Bounds on the pair-binding energy of a 12-site piece of the triangular lattice in the attractive Hubbard model

The sites, with one orbital each, lie on a triangular grid:

 1   2   3   4
   5       6   7   8
                 9  10  11
                      12

The 17 nearest-neighbour bonds are 1–2–3–4, 6–7–…–12, 1–5, 2–5, 3–6, 4–6, 4–7, 7–9, 8–10 and 10–12. The Hamiltonian is H = −t Σ hᵢⱼ + U Σ nᵢ↑nᵢ↓, where hᵢⱼ = Σσ (c†ᵢσ cⱼσ + h.c.) hops along a bond. Here t = −1 and U = −2, so energies are in units of |t|.

E(N) is the lowest energy of this finite lattice model with N electrons and any spin. We bound Δ = E(12) + E(10) − 2E(11).

Bounds are rounded outwards (lower ones down, upper ones up). Differences and percentages come from the printed numbers.

The one-electron levels are −2.164, −1.666, −1 (five times), −0.056, 1.287, 2, 2.478 and 3.121, so 11 free electrons leave an open shell, with seven in the five orbitals at −1.

energy | N = 10 | N = 11 | N = 12 | second difference
free electrons | −13.660 | −14.660 | −15.660 | 0.000
least interaction energy | −10 | −10 | −12 | −2
best determinant found (upper bounds) | −19.383 | −20.665 | −22.736 | −0.789
Lanczos vector (upper bounds) | −19.865 | −21.206 | −23.288 | −0.741

The Lanczos vectors have spins 0, 1/2 and 0. To prove Δ < 0, a lower bound on E(11) must exceed the mean of its neighbours' upper bounds, −21.5765. For each N we minimize ⟨H⟩ over moments for which ⟨A†B⟩ is a positive semidefinite matrix and ⟨A†(Σnᵢ − N)⟩ = 0, averaging over the 16 permutations of the sites that preserve H, and verify the dual solution in interval arithmetic. For N = 11 every multiplet has a member with total Sᶻ = ½, so that is fixed too. Rung 0 draws A and B from 1, cᵢσ, nᵢ, nᵢ↑nᵢ↓, cᵢ↑cᵢ↓ and the spins Sᵢ, and each later rung adds a family, all together with adjoints, spin-rotated images and i ↔ j.

rung | added | most moments | seconds | E(10) ≥ | E(11) ≥ | E(12) ≥ | Δ ≥ | Δ ≤
0 | – | 428 | 0.3 | −23.661 | −24.661 | −27.661 | −8.910 | 6.169
1 | nᵢ↓cᵢ↑ on the 12 sites | 612 | 0.4 | −20.781 | −22.288 | −24.257 | −2.626 | 1.423
2 | c†ⱼ↓cᵢ↑cᵢ↓ on the 17 bonds | 1422 | 2.5 | −20.544 | −22.031 | −23.976 | −2.108 | 0.909
3 | nᵢcⱼ↑ on the 17 bonds | 2648 | 11 | −20.020 | −21.413 | −23.446 | −1.054 | −0.327
4 | c†ᵢσ cⱼσ′ and cᵢσ cⱼσ′ on the 17 bonds | 3760 | 25 | −20.012 | −21.402 | −23.440 | −1.040 | −0.349

Rung 3 is the first to prove Δ < 0, so no chemical potential makes N = 11 the ground state. Moving one electron between two separate copies that hold 11 each lowers their total energy by 0.349 to 1.040. The last brackets on the three energies are 0.147, 0.196 and 0.152 wide, which makes that on Δ 0.691 wide, or 93% of the trial states' |Δ|.

Rung 3 gives these bounds when it is told less about the sector. With only the mean number fixed, it admits an equal mixture of 10 and 12 electrons, so no list of operators could prove Δ < 0.

rung 3 with | E(10) ≥ | E(11) ≥ | E(12) ≥ | Δ ≥ | Δ ≤
no condition on Sᶻ | −20.020 | −21.740 | −23.446 | −1.054 | 0.327
only ⟨Σnᵢ⟩ = N | −20.020 | −21.740 | −23.446 | −1.054 | 0.327

These are some of the last rung's uncertified moments, with the symmetry-averaged trial states' in brackets.

moment | N = 10 | N = 11 | N = 12
⟨n₁⟩ | 0.379 (0.298) | 0.688 (0.796) | 0.824 (0.823)
⟨n₂⟩ | 0.970 (1.040) | 0.899 (0.862) | 1.018 (1.088)
⟨n₃⟩ | 0.706 (0.672) | 0.718 (0.712) | 0.684 (0.641)
⟨n₄⟩ | 1.232 (1.265) | 1.236 (1.291) | 1.288 (1.298)
⟨n₇⟩ | 0.880 (0.945) | 0.823 (0.767) | 0.918 (0.971)
⟨n₈⟩ | 1.204 (1.213) | 1.226 (1.293) | 1.248 (1.232)
⟨n₁₀⟩ | 1.083 (1.168) | 1.013 (0.984) | 1.115 (1.188)
Σ⟨nᵢ↑nᵢ↓⟩ | 3.479 (3.410) | 3.716 (3.587) | 4.230 (4.150)

Around other electron numbers, rung 2 gives:

N | E(N) ≥ | E(N) ≤ | Δ ≥ | trial Δ | Δ ≤
7 | −14.880 | −14.225 | – | – | –
8 | −16.971 | −16.366 | −0.681 | 0.721 | 1.931
9 | −18.533 | −17.786 | −1.943 | −0.659 | 0.835
10 | −20.544 | −19.865 | −0.834 | 0.738 | 2.096
11 | −22.031 | −21.206 | −2.108 | −0.741 | 0.909
12 | −23.976 | −23.288 | −0.685 | 0.766 | 2.142
13 | −25.230 | −24.604 | −1.831 | −0.768 | 0.484
14 | −27.063 | −26.688 | 0.295 | 1.148 | 1.898
15 | −27.851 | −27.624 | – | – | –